A Lovász matrix for the Majorana–Hubbard model on a tree of six sites

The γᵢ are Hermitian, with γᵢγⱼ + γⱼγᵢ = 2δᵢⱼ, and act on 8 states, of both fermion parities. A string is a Hermitian product such as iγ₁γ₂, and squares to 1. Enclose the lowest eigenvalue E₀ of
  (a) H = −iγ₁γ₂ + iγ₂γ₃ + iγ₃γ₄ − iγ₄γ₅ − iγ₄γ₆ − 2γ₂γ₃γ₄γ₆
  (b) H = −iγ₁γ₂ + 2iγ₂γ₃ + 3iγ₃γ₄ + 2iγ₄γ₅ + 3iγ₄γ₆ + 2γ₂γ₃γ₄γ₅

Bounds are rounded outwards (lower ones down, upper ones up). Percentages come from the rounded numbers as printed.

(a) These terms anticommute:
  iγ₁γ₂ with iγ₂γ₃, γ₂γ₃γ₄γ₆
  iγ₂γ₃ with iγ₃γ₄
  iγ₃γ₄ with iγ₄γ₅, iγ₄γ₆
  iγ₄γ₅ with iγ₄γ₆, γ₂γ₃γ₄γ₆
On any set of mutually anticommuting strings P, Σ⟨P⟩² ≤ 1, because the operator Σ⟨P⟩P has the mean Σ⟨P⟩² and squares to that same number. These inequalities can be added with weights. The weighted sets
  2 × {iγ₁γ₂, iγ₂γ₃}
  3 × {iγ₂γ₃, iγ₃γ₄}
  6 × {iγ₃γ₄, iγ₄γ₅, iγ₄γ₆}
  7 × {iγ₁γ₂, γ₂γ₃γ₄γ₆}
  3 × {iγ₄γ₅, γ₂γ₃γ₄γ₆}
add up to 9⟨iγ₁γ₂⟩² + 5⟨iγ₂γ₃⟩² + 9⟨iγ₃γ₄⟩² + 9⟨iγ₄γ₅⟩² + 6⟨iγ₄γ₆⟩² + 10⟨γ₂γ₃γ₄γ₆⟩² ≤ 21. By Cauchy–Schwarz, with each squared coupling divided by its coefficient in that sum,
  ⟨H⟩² ≤ 21·(1/9 + 1/5 + 1/9 + 1/9 + 1/6 + 4/10) = 231/10,
so E₀ ≥ −4.8063.

The strings iγ₂γ₃, iγ₁γ₂, γ₂γ₃γ₄γ₆, iγ₄γ₅, iγ₃γ₄ form an odd cycle in which only neighbours anticommute, so such sets need not be optimal. Write H = Σ hₖPₖ, in the order of H's terms. For a real symmetric N ⪰ 0, the operator Σ NₖₗPₖPₗ is a sum of squares, and the entries of anticommuting pairs drop out of it. With Nₖₗ = −5hₖhₗ for commuting pairs, take N =
  [7, −2, 5, −5, −5, 5]
  [−2, 15, 2, 5, 5, 10]
  [5, 2, 6, −3, −6, 10]
  [−5, 5, −3, 5, 5, −1]
  [−5, 5, −6, 5, 13, −10]
  [5, 10, 10, −1, −10, 23]
It is positive semidefinite, since
  xᵀNx = (1/5)(−5x₁ + 5x₂ − 3x₃ + 5x₄ + 5x₅ − x₆)² + (1/8)(−3x₃ + 8x₅ − 9x₆)² + (1/2)(2x₁ + 3x₂ + 2x₃ + 4x₆)² + (1/22)(11x₂ + 4x₃ + 10x₆)² + (1/25080)(91x₃ + 57x₆)² + (1/57)x₃².
All cross terms cancel in 5H² + Σ NₖₗPₖPₗ = 5·9 + 69. So H² ≤ 114/5 and E₀ ≥ −4.7750.

For an upper bound, start from the uniform mixture with iγ₂γ₃ = −1, iγ₄γ₆ = 1. With c = cos θ and s = sin θ, U = exp(iθG/2) has U†PU = cP + i·sPG if P anticommutes with G. Apply U in turn for
  G = iγ₃γ₆, c₁ = 15/17, s₁ = −8/17
  G = γ₁γ₃γ₄γ₆, c₂ = 24/25, s₂ = 7/25
  G = iγ₅γ₆, c₃ = 24/25, s₃ = −7/25
Only products of the fixed strings have nonzero means in the starting state, so ⟨iγ₁γ₂⟩ = s₂ = 7/25, ⟨iγ₂γ₃⟩ = −c₁c₂ = −72/85, ⟨iγ₃γ₄⟩ = s₁ = −8/17, ⟨iγ₄γ₅⟩ = −c₁s₃ = 21/85, ⟨iγ₄γ₆⟩ = c₁c₃ = 72/85, ⟨γ₂γ₃γ₄γ₆⟩ = c₂c₃ = 576/625. This gives ⟨H⟩ = −7/25 − 72/85 − 8/17 − 21/85 − 72/85 − 2·(576/625) ≤ −4.5349.

Hence −4.7750 ≤ E₀ ≤ −4.5349, a gap of 5.3% of the trial energy's depth below the spectrum's mean (at 0). Numerically (uncertified) E₀ ≈ −4.5693, so the lower bound has 86% of the slack.

(b) These terms anticommute:
  iγ₁γ₂ with iγ₂γ₃, γ₂γ₃γ₄γ₅
  iγ₂γ₃ with iγ₃γ₄
  iγ₃γ₄ with iγ₄γ₅, iγ₄γ₆
  iγ₄γ₅ with iγ₄γ₆
  iγ₄γ₆ with γ₂γ₃γ₄γ₅
The weighted sets
  1 × {iγ₁γ₂, iγ₂γ₃}
  2 × {iγ₂γ₃, iγ₃γ₄}
  1 × {iγ₁γ₂, γ₂γ₃γ₄γ₅}
  4 × {iγ₃γ₄, iγ₄γ₅, iγ₄γ₆}
  2 × {iγ₄γ₆, γ₂γ₃γ₄γ₅}
add up to 2⟨iγ₁γ₂⟩² + 3⟨iγ₂γ₃⟩² + 6⟨iγ₃γ₄⟩² + 4⟨iγ₄γ₅⟩² + 6⟨iγ₄γ₆⟩² + 3⟨γ₂γ₃γ₄γ₅⟩² ≤ 10. By Cauchy–Schwarz,
  ⟨H⟩² ≤ 10·(1/2 + 4/3 + 9/6 + 4/4 + 9/6 + 4/3) = 215/3,
so E₀ ≥ −8.4657.

The strings iγ₂γ₃, iγ₁γ₂, γ₂γ₃γ₄γ₅, iγ₄γ₆, iγ₃γ₄ form an odd cycle in which only neighbours anticommute, so such sets need not be optimal. With Nₖₗ = −3hₖhₗ for commuting pairs, take N =
  [10, −6, 9, 6, 9, −6]
  [−6, 29, 3, −12, −18, −12]
  [9, 3, 15, 9, 4, −18]
  [6, −12, 9, 18, 9, −12]
  [9, −18, 4, 9, 15, 3]
  [−6, −12, −18, −12, 3, 29]
It is positive semidefinite, since
  xᵀNx = (1/2)(2x₁ − 4x₂ + 3x₃ + 6x₄ + 3x₅ − 4x₆)² + (1/2)(4x₁ − x₂ + 3x₃ + 3x₅ − x₆)² + (1/24)(21x₂ + 12x₃ − 10x₅ − 21x₆)² + (1/136)(17x₂ − 14x₅ − 17x₆)² + (20/51)x₅².
All cross terms cancel in 3H² + Σ NₖₗPₖPₗ = 3·31 + 116. So H² ≤ 209/3 and E₀ ≥ −8.3467.

For an upper bound, start from the uniform mixture with iγ₂γ₃ = iγ₄γ₆ = −1. Apply U in turn for
  G = iγ₅γ₆, c₁ = 3/5, s₁ = −4/5
  G = iγ₂γ₄, c₂ = 15/17, s₂ = −8/17
  G = iγ₁γ₃, c₃ = 40/41, s₃ = −9/41
Then ⟨iγ₁γ₂⟩ = −c₂s₃ = 135/697, ⟨iγ₂γ₃⟩ = −c₂c₃ = −600/697, ⟨iγ₃γ₄⟩ = s₂c₃ = −320/697, ⟨iγ₄γ₅⟩ = s₁c₂ = −12/17, ⟨iγ₄γ₆⟩ = −c₁c₂ = −9/17, ⟨γ₂γ₃γ₄γ₅⟩ = s₁c₃ = −32/41. This gives ⟨H⟩ = −135/697 + 2·(−600/697) + 3·(−320/697) + 2·(−12/17) + 3·(−9/17) + 2·(−32/41) = −322/41 ≤ −7.8536.

Hence −8.3467 ≤ E₀ ≤ −7.8536, a gap of 6.3% of the trial energy's depth below the spectrum's mean (at 0). Numerically E₀ ≈ −7.9909, so the lower bound has 72% of the slack.